Grand potential of free fermions on the corner-sharing octahedral lattice with two types of bond at T = 1

The infinite corner-sharing octahedral lattice has sites A, B and C in each cell (r₁,r₂,r₃). With a bare letter meaning cell 0, the bonds of type 1 are the translates of A–B, A–B(−1,0,0), A–B(0,0,−1), A–B(−1,0,−1), A–C, A–C(0,−1,0), A–C(0,0,−1) and A–C(0,−1,−1); those of type 2 are the translates of B–C, B–C(1,0,0), B–C(0,−1,0) and B–C(1,−1,0). Spinless fermions hop with the one-particle matrix h, whose elements are −2 on type 1 and −1 on type 2, with site energies 2 on A and 0 on B, C measured from the chemical potential. With Boltzmann's constant 1, bound W = 1/3 − T ln 2 − Ω, where Ω is the grand potential per site.

Bounds are rounded outwards (lower ones down, upper ones up), and the gaps between them come from the printed numbers. The factor by which the site weights grow is rounded up to a multiple of 1/2.

Over h's eigenvalues ε, Ω = ⟨ε⟩/2 − T⟨ln 2cosh(ε/2T)⟩. So W is the mean of g(x) = ln cosh((1/2)√x) over the spectrum of x = h². As a sum of T ln(1 + x/ν²) over Matsubara frequencies ν, g has derivatives of alternating sign. The absolute entries of h map the site weights (4, 3, 3) to (56, 44, 44), at most 15 times as much, so x ≤ 225.

Summing the squares in a row of hᵏ gives the diagonal of h²ᵏ.
At A, h²: 9×2² = 36; h⁴: 36² + 2×16² + 4×8² + 8×4² + 16×2² = 2256; h⁶: 8×132² + 72² + 8×40² + 2×32² + 8×28² + 16×26² + 4×16² + 32×8² + 16×2² = 179648.
At B and C, h²: 4×2² + 4×1² = 20; h⁴: 20² + 2×10² + 6×8² + 12×4² + 10×2² + 4×1² = 1220; h⁶: 4×132² + 4×41² + 4×40² + 3×32² + 4×28² + 8×26² + 20×16² + 8×11² + 24×8² + 16×4² + 8×2² + 4×1² = 102352.

For k = 0, 1, …, the moments mₖ = ⟨xᵏ⟩ begin 1, 76/3, 4696/3, 384352/3, 36599624/3, 1288619872, 441220009504/3. The means of (225 − x)xᵏ begin 599/3, 12404/3, 672248/3, 49879576/3, 1456351928, 428598404096/3.

A Gauss, Radau or Lobatto rule replaces the spectrum by a few weighted nodes with the same moments up to order K, fixing none, one or both ends of x's range as nodes. The others are the roots of a polynomial that is orthogonal under the weight which vanishes at those ends. The rule integrates a Hermite interpolant of g, whose remainder has one sign, so rules with a node at 0 give lower bounds and the others upper bounds.
K = 1: Lobatto gives (599/675) g(0) + (76/675) g(225), so W ≥ 0.766.
   Gauss gives g(76/3), so W ≤ 1.830.
K = 2: Radau gives 0.5900 g(0) + (722/1761) g(1174/19), so W ≥ 1.327.
   Radau gives 0.9774 g(20.71) + 0.02264 g(225) ≈ 1.557 + 0.154, so W ≤ 1.711.
K = 3: Lobatto gives 0.5483 g(0) + 0.44666 g(54.196) + 0.005006 g(225) ≈ 0 + 1.3348 + 0.0341, so W ≥ 1.368.
   Gauss, from the roots of 1039x² − 99520x + 894792, gives 0.79802 g(10.044) + 0.20198 g(85.740) ≈ 0.7443 + 0.7951, so W ≤ 1.540.
K = 4: Radau, from the roots of 223698x² − 30520451x + 754542950, gives 0.4394 g(0) + 0.4607 g(32.43) + 0.09991 g(104.0) ≈ 0 + 0.994 + 0.440, so W ≥ 1.434.
   Radau, from the roots of x² − 86.5667x + 670.327, gives 0.7616 g(8.597) + 0.23707 g(77.969) + 0.001340 g(225) ≈ 0.6282 + 0.8824 + 0.0091, so W ≤ 1.520.

Gaps are relative to the last row's midpoint, W ≈ 1.47, and some odd K are skipped.
K | W ≥ | W ≤ | gap/W
5 | 1.444 | 1.491 | 3.2%
6 | 1.461 | 1.486 | 1.7%
7 | 1.464 | 1.478 | 0.95%
8 | 1.4685 | 1.4759 | 0.50%
10 | 1.4705 | 1.4729 | 0.16%
12 | 1.47111 | 1.47185 | 0.050%
14 | 1.47130 | 1.47155 | 0.017%
These rules and 14 exact moments took 0.5 s. The high-temperature series begins with about 3.167 − 8.153 + 44.49 − 321.5 ≈ −282.0, with growing terms. At K = 8, knowing only x ≤ 450 gives W ≤ 1.4766, and having no ceiling W ≤ 1.4772, which multiply the gap by 1.1 and 1.2.

The derivatives of ½√x tanh(√x/2T) and of √x alternate too. At K = 14, the first gives the energy −1.5935 ≤ ⟨H − μN⟩ ≤ −1.5916 per site, hence for the entropy s = (⟨H − μN⟩ − Ω)/T, 0.2376 ≤ s ≤ 0.2398. The second gives −1.723 ≤ Ω ≤ −1.664 at T = 0.